Raising a lower bound with cutting planes, one fixed square at a time: 8 electrons in 6 orbitals of aminoacetonitrile with its C3–N4 bond stretched to 2.20 Å

Aminoacetonitrile (C₂H₄N₂, SMILES NCC#N, with its heavy atoms numbered from the left), with its C3–N4 bond stretched from 1.14 to 2.20 Å. Its heavy atoms lie in the xy plane. We keep 8 electrons in 6 atom-centred combinations of RHF/6-31G orbitals, and freeze the other 22. They are 1 = s(N4), 2 = sp(N1), 3 = p(C3), 4 = p(N4), 5 = pz(N4), 6 = pz(C3).

Let a_p and b_p remove an up and a down electron from orbital p, and E_pq = a_p†a_q + b_p†b_q. Then H = Σ h_pq E_pq + ½ Σ (pq|rs) (E_pq E_rs − δ_qr E_ps) is defined by these rounded integrals, with h_pq = h_qp and (pq|rs) = (qp|rs) = (rs|pq). Any others are set to zero. That can drop small repulsion integrals. With that and the rounding, this H is only a model of the active space. Energies are in millihartree.
h11 = −3790, h22 = −1964, h33 = −1961, h44 = −3243, h55 = −3282, h66 = −1910, h12 = 5, h13 = 12, h14 = 34, h23 = −24, h24 = −4, h34 = 28, h56 = −8
(11|11) = 691, (11|22) = 114, (11|33) = 230, (11|44) = 647, (11|55) = 660, (11|66) = 226, (22|22) = 717, (22|33) = 202, (22|44) = 119, (22|55) = 114, (22|66) = 199, (33|33) = 572, (33|44) = 236, (33|55) = 229, (33|66) = 527, (44|44) = 657, (44|55) = 602, (44|66) = 229, (55|55) = 682, (55|66) = 226, (66|66) = 603
(14|14) = 132, (15|15) = 135, (34|34) = 3, (36|36) = 30, (45|45) = 33
(11|14) = 4, (11|24) = 3, (11|34) = −17, (11|56) = −5, (22|14) = −5, (22|23) = −5, (22|24) = −2, (22|34) = −2, (33|13) = 2, (33|14) = −8, (33|23) = −2, (33|24) = 2, (33|34) = −14, (33|56) = −6, (44|14) = −8, (44|24) = 3, (44|34) = −17, (44|56) = −4, (55|14) = −3, (55|24) = 2, (55|34) = −15, (55|56) = −5, (66|13) = 2, (66|14) = −6, (66|23) = −2, (66|24) = 2, (66|34) = −14, (66|56) = −8
(13|14) = −5, (15|16) = −2, (15|45) = −3

E₀ is the lowest energy of this finite-basis H for 8 electrons with total spin 0. ⟨H⟩ is linear in the moments γ_pq = ⟨E_pq⟩ and Γ(pq|rs) = ⟨E_pq E_rs⟩ − δ_qr γ_ps, the spin-free one- and two-electron reduced density matrices (RDMs). As H is real, we can take the state to be real, with γ_pq = γ_qp and Γ(pq|rs) = Γ(rs|pq) = Γ(qp|sr). Minimizing ⟨H⟩ over all values of the moments that meet a chosen set of necessary conditions is a semidefinite program, and gives a lower bound (the variational 2-RDM method, or bootstrap).

Our operators are the excitations E_pq, the triplet excitations M_pq = √6 b_p†a_q, the singlet pairs S_pq = b_q a_p + b_p a_q, the triplet pairs T_pq = √6 a_q a_p, the hole pairs S† and T†, and c_p = √2 a_p and c†. The square roots only clear fractions. Averaging a state over all directions of its spin leaves γ and Γ unchanged, so we always do so, for trial states too. Then γ and Γ determine the averages of our operators' products. Normal ordering gives
⟨M_pq†M_rs⟩ = 3δ_pr γ_qs − Γ(qp|rs) − 2Γ(qs|rp)
⟨S_pq†S_rs⟩ = Γ(pr|qs) + Γ(ps|qr)
⟨T_pq†T_rs⟩ = Γ(pr|qs) − Γ(ps|qr)
For holes, add 2δ_pq w_rs + 2δ_rs w_pq − δ_ps w_rq − δ_rq w_ps to each Γ(pq|rs), where w = δ − γ.

The N-representability conditions that we impose are:
- Sum rules, two for the number of electrons and one for the total spin: Σ γ_pp = 8, Σ_r Γ(pq|rr) = 7γ_pq and Σ_r Γ(pr|rq) = −2γ_pq.
- Box bounds: 0 ≤ γ_pp ≤ 2, 0 ≤ Γ(pp|qq) ≤ 4, and any other γ is within ±1 and Γ within ±2.
- ⟨A†A⟩ ≥ 0 for each single operator A above.
- The square O†O has ⟨O†O⟩ ≥ 0 for every real combination O of the operators in a chosen basis, so that their moment matrix ⟨A†B⟩ is positive semidefinite. It has a block for each type of operator, and the constant 1 counts as type E. Complete blocks give the P (S, T), Q (S†, T†) and G (E, M) conditions.

This H is small enough to diagonalize, so we do that first. To make a trial state, we take the main kets of the exact lowest state, and optimize and round their amplitudes. This trial state, which we don't normalize, gives an upper bound. In its kets, pq creates the singlet pair a_p†b_q† + a_q†b_p†, and pp creates a_p†b_p†.
ψ = 100|11 22 34 55⟩ + 46|11 22 44 56⟩ + 31|11 22 44 55⟩ + 25|11 22 33 55⟩ + 19|11 22 34 56⟩ − 8|11 24 33 55⟩ + 5|11 22 44 66⟩ + 4|11 23 44 55⟩ + 4|11 23 44 56⟩ + 3|11 22 36 45⟩ − 3|22 33 44 55⟩ + 2|11 22 33 56⟩
Its energy is U ≈ −13814.397, and its correlation energy, counted from the determinant of its most occupied natural orbitals, is 134. The orbitals hold 2.00, 1.99, 0.84, 1.17, 1.79 and 0.21 electrons. By the gap we mean U minus the lower bound, and by a gain or loss a rise or fall of the lower bound. We also solve with complete blocks beforehand, and use that bound and E₀ to judge our progress and decide when to stop.

We start with the operators that act only within orbitals {1, 3, 4, 6} or {2, 5}:
Complete blocks: c, c†
Block E: all but E12, E15, E21, E23, E24, E26, E32, E35, E42, E45, E51, E53, E54, E56, E62 and E65
Block M: all but M12, M15, M21, M23, M24, M26, M32, M35, M42, M45, M51, M53, M54, M56, M62 and M65
Block S: all but S12, S15, S23, S24, S26, S35, S45 and S56
Block S†: all but S12†, S15†, S23†, S24†, S26†, S35†, S45† and S56†
Block T: T13, T14, T16, T25, T34, T36, T46
Block T†: T13†, T14†, T16†, T25†, T34†, T36†, T46†
The bound is then −13977.6.

Instead of enlarging the basis, we now add cutting planes: single conditions ⟨O†O⟩ ≥ 0, in which O has up to 3 terms with fixed coefficients. The most violated cut on a few operators is the lowest eigenvector of their moment matrix at the minimizer. We also try 1 − θ times that matrix plus θ times the trial state's, which favours an O that nearly annihilates ψ. The eigenvectors are scaled and rounded to integers.

If the square averages to −v at the minimizer and to s in ψ, then moving the minimizer a fraction v/(v + s) of the way to ψ satisfies the cut. So its gain has the ceiling gap × v/(v + s). At each step we search all the operators, in the basis or not, for small sets that give a violated cut, and shortlist up to ten by cheap estimates that use ψ. We make their cuts for θ = 0, 0.5, 0.8 and 0.95, and discard any that the minimizer satisfies. We try the rest by solving again, and keep the best. Those that we show or work through are picked afterwards: the winner, and a random sample that favours cuts from the same set. Choices are made before rounding, and ties or very near ties are broken arbitrarily. Gains, losses and computed bounds follow from the rounded gaps, so a very small gain or loss shows as zero. Moments, matrix entries, weights and other diagnostics are each rounded from unrounded values, so they can disagree in the last digits, or show as zero when small. Numbers are computed in floating point unless they are called proved. Proved bounds are rounded outwards, and the windows between them come from the printed numbers, as do percentages. By the minimizer we mean the optimal moments, taken near their analytic centre if they aren't unique.

Steps 1 to 9, showing only what we keep:
step | gap | θ | O | ⟨O†O⟩ | in ψ | ceiling | gain
1 | 163.2 | 0 | S22† − S23† − S24† | −16 | <0.1 | 163 | 31.5
2 | 131.7 | 0 | M25 − M26 | −17 | <0.1 | 132 | 30.0
3 | 101.7 | 0.5 | 2 T36 − T35 | −14 | 1.0 | 95 | 13.6
4 | 88.1 | 0.95 | 2 S66 − S56 | −15 | 0.3 | 86 | 7.7
5 | 80.4 | 0 | 2 M16 + 2 M51 + M61 | −61 | 3.2 | 76 | 10.1
6 | 70.3 | 0.95 | 4 M23 + M33 | −46 | 1.2 | 69 | 7.7
7 | 62.6 | 0 | S22† + S24† + S44† | −15 | 0.2 | 62 | 7.7
8 | 54.9 | 0.95 | 2 E23 − E66 | −7.4 | 0.15 | 54 | 7.3
9 | 47.6 | 0.5 | 3 E54 + 2 E64 | −16 | 2.9 | 40 | 4.4

The dual solution is a certificate: it writes ⟨H⟩ as the bound plus nonnegative terms, such as weighted squares. A term's slack is its value in ψ, so the slacks add up to the gap and show where the bound, or ψ, falls short. In a tight certificate, an operator's square can therefore have a large weight only if the operator nearly annihilates ψ. A certificate's split into squares isn't unique, so squares that we quote in different places can come from different splits.

Step 10. The gap is 43.2. We try 20 cuts, and show 6.
Slack in each block or other part of the certificate, leaving out any that rounds to zero: box bounds 11.7, single operators 0.5, E 9.2, cuts 2.9, M 0.4, S 1.1, S† 0.5, c 7.3, c† 9.6.
Terms with most slack, taking at most one from each block: the square of c5† + 0.66 c6† with weight 20 has 9; the square of E33 + 0.95 E66 + 0.63 E22 − 1.73 + … with weight 198 has 8.
The minimizer has Γ(55|56) = −1.22 (0.37 in ψ; coefficient −10 in ⟨H⟩, counting every term with this moment) and γ56 = 0.92 (0.38 in ψ; coefficient −16 in ⟨H⟩). For A = M55 and B = M56,
⟨A†A⟩ = 3γ55 − 3Γ(55|55) = 1.80
⟨A†B⟩ = 3γ56 − 3Γ(55|56) = 6.41, ⟨B†B⟩ = 3γ66 − 2Γ(55|66) − Γ(56|65) = 0
In ψ, these entries are 0.61; 0.05, 0.007.
θ | O | ⟨O†O⟩ | in ψ | ceiling | gain
0 | A − B | −11 | 0.5 | 41 | 3.1
0.95 | 2B − A | −24 | 0.4 | 42 | 3.4
0 | 2 E33 − E56 − E65 | −11 | 3.9 | 32 | 2.6
0.95 | 3 E36 − E35 | −8.6 | 1.2 | 38 | 2.9
0.8 | 2 M53 + M63 | −20 | 1.2 | 41 | 3.3
0.5 | S35 − S36 | −6.2 | 0.64 | 39 | 3.1
We keep the square of 2 M56 − M55.

Step 11. The gap is 39.8. We try 13 cuts, and show 5.
The minimizer has Γ(15|61) = −2 (−0.38 in ψ; coefficient −4 in ⟨H⟩) and Γ(11|56) = 2 (0.77 in ψ; coefficient −10 in ⟨H⟩). For A = T15† and B = T16†,
⟨A†A⟩ = 6 − 3γ11 − 3γ55 + Γ(11|55) − Γ(15|51) = 0
⟨A†B⟩ = −3γ56 + Γ(11|56) − Γ(15|61) = 1.23, ⟨B†B⟩ = 6 − 3γ11 − 3γ66 + Γ(11|66) − Γ(16|61) = 0.00
In ψ, these entries are 0; 0, 0.00.
θ | O | ⟨O†O⟩ | in ψ | ceiling | gain
0 | A − B | −2.5 | <0.01 | 40 | 0.9
0.95 | 15 E24 + E11 | −51 | 3.6 | 37 | 3.4
0 | 2 E42 + E11 | −1.8 | 6.9 | 8.2 | 0.9
0.95 | E15 + E16 | −2.2 | <0.01 | 40 | 0.8
0 | E51 + E61 | −2.0 | 1.2 | 24.9 | 0.7
We keep the square of 15 E24 + E11. Since E24 puts an electron into the nearly full sp(N1), it nearly annihilates ψ, and its square averages to only 0.013 there.

Step 12. The gap is 36.4. We try 11 cuts, and show 7.
The minimizer has Γ(15|61) = −2 (−0.38 in ψ; coefficient −4 in ⟨H⟩) and Γ(11|56) = 2 (0.77 in ψ; coefficient −10 in ⟨H⟩). For A = T16 and B = T15,
⟨A†A⟩ = Γ(11|66) − Γ(16|61) = 1.852
⟨A†B⟩ = Γ(11|56) − Γ(15|61) = 4, ⟨B†B⟩ = Γ(11|55) − Γ(15|51) = 4.15
In ψ, these entries are 0.615; 1.15, 5.38.
θ | O | ⟨O†O⟩ | in ψ | ceiling | gain
0 | 3A − 2B | −15 | 13 | 19.5 | 0.9
0.5 | 2A − B | −4.4 | 3.2 | 21.1 | 0.8
0.8 | 3A − B | −3.2 | 4.0 | 16.2 | 0.4
0.5 | E15 + E16 | −2.2 | <0.01 | 36 | 0.8
0.5 | M11 − M56 | −4.0 | 0.01 | 36 | 0.7
0 | 2 M11 − 2 M56 − M65 | −22 | 4.7 | 30 | 0.7
0.5 | T15† − T16† | −2.5 | <0.01 | 36 | 0.9
We keep the square of 3 T16 − 2 T15.

Step 13. The gap is 35.5. We try 12 cuts, and show 6.
The minimizer has Γ(55|55) = 0.75 (1.59 in ψ) and Γ(55|56) = 0.77 (0.37 in ψ; coefficient −10 in ⟨H⟩). For A = S55, B = S56 and C = S66,
⟨A†A⟩ = 2Γ(55|55) = 1.50
⟨A†B⟩ = 2Γ(55|56) = 1.54, ⟨B†B⟩ = Γ(55|66) + Γ(56|65) = 1.23
⟨A†C⟩ = 2Γ(56|56) = 0.00, ⟨B†C⟩ = 2Γ(56|66) = 0.31, ⟨C†C⟩ = 2Γ(66|66) = 0.001
In ψ, these entries are 3.18; 0.73, 0.40; 0.023, 0.034, 0.0037.
θ | O | ⟨O†O⟩ | in ψ | ceiling | gain
0 | A − B + C | −1.0 | 2.1 | 11.5 | 0.8
0.5 | 4C − 2B + A | −4.7 | 1.6 | 26.5 | 0.5
0.8 | 10C − 3B + A | −15 | 1.2 | 33 | 0.5
0.95 | 22C − 4B + A | −45 | 0.6 | 35 | 0.5
0.5 | M15 − M16 | −2.3 | <0.01 | 36 | 0.0
0 | M65 − M66 | −0.51 | 3.2 | 4.9 | 0.7
We keep the square of S55 − S56 + S66.

Step 14. The gap is 34.7. We try 11 cuts, and show 5.
The minimizer has γ56 = 0.91 (0.38 in ψ; coefficient −16 in ⟨H⟩) and Γ(15|61) = −1.25 (−0.38 in ψ; coefficient −4 in ⟨H⟩). For A = M15 and B = M16,
⟨A†A⟩ = 3γ55 − 2Γ(11|55) − Γ(15|51) = 0.00
⟨A†B⟩ = 3γ56 − 2Γ(11|56) − Γ(15|61) = 1.00, ⟨B†B⟩ = 3γ66 − 2Γ(11|66) − Γ(16|61) = 0.00
In ψ, these entries are 0.00; 0, 0.
θ | O | ⟨O†O⟩ | in ψ | ceiling | gain
0 | A − B | −2.0 | <0.01 | 35 | 0.0
0.8 | M23 − M24 | −0.26 | 0.011 | 33 | 0.8
0.5 | 2 M66 − M65 | −2.0 | 2.8 | 14.5 | 1.3
0.5 | 2 S56† + S66† | −1.4 | 1.9 | 14.7 | 1.3
0.5 | T23† + T24† | −0.24 | 0 | 35 | 0.9
We keep the square of 2 S56† + S66†. To see why S56† and S66† go together, note that S56†|11 22 34 56⟩ = −S66†|11 22 34 55⟩ and S56†|11 22 36 45⟩ = 0.5 S66†|11 22 34 55⟩. In ψ, |11 22 34 56⟩, |11 22 36 45⟩ and |11 22 34 55⟩ have amplitudes 19, 3 and 100, so they cancel in S56† + 0.17 S66†. Its square averages to 0.25 in ψ, against 0.40 for S56† alone.

Step 15. The gap is 33.4. We try 15 cuts, and show 5.
The minimizer has Γ(22|34) = 0.76 (1.07 in ψ; coefficient −4 in ⟨H⟩) and Γ(22|44) = 2.63 (2.33 in ψ). For A = M23 and B = M24,
⟨A†A⟩ = 3γ33 − 2Γ(22|33) − Γ(23|32) = 0
⟨A†B⟩ = 3γ34 − 2Γ(22|34) − Γ(23|42) = 0.16, ⟨B†B⟩ = 3γ44 − 2Γ(22|44) − Γ(24|42) = 0.02
In ψ, these entries are 0.014; 0.007, 0.011.
θ | O | ⟨O†O⟩ | in ψ | ceiling | gain
0 | A − B | −0.30 | 0.011 | 32 | 1.0
0.8 | M11 − M56 | −2.0 | 0.01 | 33 | 0.0
0.8 | 6 M56 − M55 | −2.7 | 0.27 | 30 | 1.2
0.8 | 6 M56 + M66 | −2.7 | 0.27 | 30 | 1.4
0.8 | 16 S66 − 4 S56 + S55 | −17 | 1.1 | 31 | 1.7
We keep the square of 16 S66 − 4 S56 + S55.

Step 16. The gap is 31.7. We try 12 cuts, and show 5.
The minimizer has γ56 = 0.87 (0.38 in ψ; coefficient −16 in ⟨H⟩). For A = M66 and B = M65,
⟨A†A⟩ = 3γ66 − 3Γ(66|66) = 1.70
⟨A†B⟩ = 3γ56 − 3Γ(56|66) = 2.366, ⟨B†B⟩ = 3γ55 − 2Γ(55|66) − Γ(56|65) = 2.52
In ψ, these entries are 0.61; 1.10, 4.78.
θ | O | ⟨O†O⟩ | in ψ | ceiling | gain
0 | 4A − 3B | −6.9 | 26 | 6.6 | 1.7
0.5 | 2A − B | −0.14 | 2.8 | 1.5 | 0.0
0 | M11 − M56 | −2.1 | 0.01 | 32 | 0.0
0 | 4 M56 − M55 | −1.7 | 0.33 | 26.5 | 0.9
0 | 4 S56† + 3 S66† | −4.1 | 18 | 5.9 | 1.2
We keep the square of 4 M66 − 3 M65.

Step 17. The gap is 30.0. We try 15 cuts, and show 6.
The minimizer has Γ(22|34) = 0.75 (1.07 in ψ; coefficient −4 in ⟨H⟩) and Γ(22|44) = 2.58 (2.33 in ψ). For A = M23 and B = M24,
⟨A†A⟩ = 3γ33 − 2Γ(22|33) − Γ(23|32) = 0
⟨A†B⟩ = 3γ34 − 2Γ(22|34) − Γ(23|42) = 0.155, ⟨B†B⟩ = 3γ44 − 2Γ(22|44) − Γ(24|42) = 0.01
In ψ, these entries are 0.014; 0.007, 0.011.
θ | O | ⟨O†O⟩ | in ψ | ceiling | gain
0 | A − B | −0.30 | 0.011 | 28.9 | 0.6
0.5 | M11 − M56 | −2.0 | 0.01 | 30 | 0.0
0 | 4 M56 − M55 | −1.2 | 0.33 | 23.5 | 0.2
0.95 | 9 M56 + M66 | −2.9 | 0.31 | 27.1 | 0.2
0.95 | 11 T36 − 2 T35 | −0.74 | 0.84 | 14.1 | 0.0
0.5 | T23† + T24† | −0.28 | 0 | 30 | 0.6
We keep the square of M23 − M24. Since M24 puts an electron into the nearly full sp(N1), it nearly annihilates ψ, and its square averages to only 0.011 there.

Step 18. The gap is 29.37. We try 16 cuts, and show 4.
Terms with most slack: the square of M66 − 0.75 M65 with weight 4.9 has 8; the square of E33 + 0.91 E66 + 0.67 E22 − 1.49 + … with weight 178 has 7.
The minimizer has Γ(55|56) = 0.70 (0.37 in ψ; coefficient −10 in ⟨H⟩) and Γ(56|66) = 0.12 (0.02 in ψ; coefficient −16 in ⟨H⟩). For A = S56, B = S66 and C = S55,
⟨A†A⟩ = Γ(55|66) + Γ(56|65) = 0.89
⟨A†B⟩ = 2Γ(56|66) = 0.234, ⟨B†B⟩ = 2Γ(66|66) = 0.074
⟨A†C⟩ = 2Γ(55|56) = 1.405, ⟨B†C⟩ = 2Γ(56|56) = 0.177, ⟨C†C⟩ = 2Γ(55|55) = 2.26
In ψ, these entries are 0.405; 0.034, 0.004; 0.73, 0.02, 3.18.
θ | O | ⟨O†O⟩ | in ψ | ceiling | gain
0 | 2A − 2B − C | −0.67 | 1.7 | 8.3 | 0.33
0.5 | 7B − 3A + C | −1.9 | 1.5 | 16.4 | 0.46
0.8 | 8 E23 − 1 | −1.4 | 0.24 | 25.1 | 0.44
0 | 4 S55† + S56† | −0.75 | 0.19 | 23.4 | 0.23
We keep the square of 7 S66 − 3 S56 + S55. Note that S56|11 22 34 56⟩ = S55|11 22 34 55⟩ and S56|11 22 36 45⟩ = −0.5 S55|11 22 34 55⟩. In ψ, |11 22 34 56⟩, |11 22 36 45⟩ and |11 22 34 55⟩ have amplitudes 19, 3 and 100, so they cancel in S56 − 0.17 S55. Its square averages to 0.25 in ψ, against 0.40 for S56 alone.

With 18 cuts, the bound is −13843.31 and the gap is 28.91. We stop here to keep the program small. These are the cuts' weights in the final certificate, and what each is now worth:
step | gain when added | weight now | loss if removed now
1 | 31.5 | 2.5 | 39.0
2 | 30.0 | 2.0 | 26.4
3 | 13.6 | 1.0 | 13.5
4 | 7.7 | 0 | 0.00
5 | 10.1 | 0.17 | 8.6
6 | 7.7 | 0.17 | 7.7
7 | 7.7 | 0.50 | 7.6
8 | 7.3 | 1.0 | 7.5
9 | 4.4 | 0.33 | 5.7
10 | 3.4 | 0.71 | 8.5
11 | 3.4 | 0.067 | 3.4
12 | 0.9 | 0.056 | 0.94
13 | 0.8 | 0 | 0.00
14 | 1.3 | 2.1 | 0.82
15 | 1.7 | 0.010 | 0.00
16 | 1.7 | 0.37 | 1.9
17 | 0.6 | 4.3 | 0.95
18 | 0.46 | 0.53 | 0.46
Putting the cuts' terms into the basis instead (15 more operators), so that the solver can choose the coefficients, leaves a gap of 25.04.

For comparison, we can always take the most violated cut that we find, with θ = 0. To offset the factors √6, we divide the violations in blocks M, T and T† by 3 before comparing them. That gives these cuts and gaps: S22† − S24† − S44† → 155.2; S22† − S24† + S44† → 143.0; 2 S22† − 2 S23† + S33† → 120.2; S25† + S26† → 98.8; S11† − S55† − S56† → 87.6; 2 S23† − S22† + S33† → 85.5; S56 − S66 → 82.1; E25 − E26 → 70.8; S45† + S46† → 60.9; E15 − E16 → 58.9. After as many cuts, the search above had 39.8.

Completing every block, which gives all of P, Q and G, would leave a gap of 5.21. Adding the T1 and T2 conditions as well, ⟨O†O + OO†⟩ ≥ 0 for every cubic O, would leave 1.792.

The sum-of-squares certificate for the conditions that we chose, rounded to rational numbers and verified in exact arithmetic, proves E₀ ≥ −13843.31.

With the trial state, we have proved −13843.31 ≤ E₀ ≤ −13814.39, a window of 28.92, or 22% of ψ's correlation energy. Our earlier diagonalization gave E₀ ≈ −13815.08, so the lower bound is off by 28.23 and the upper by 0.69.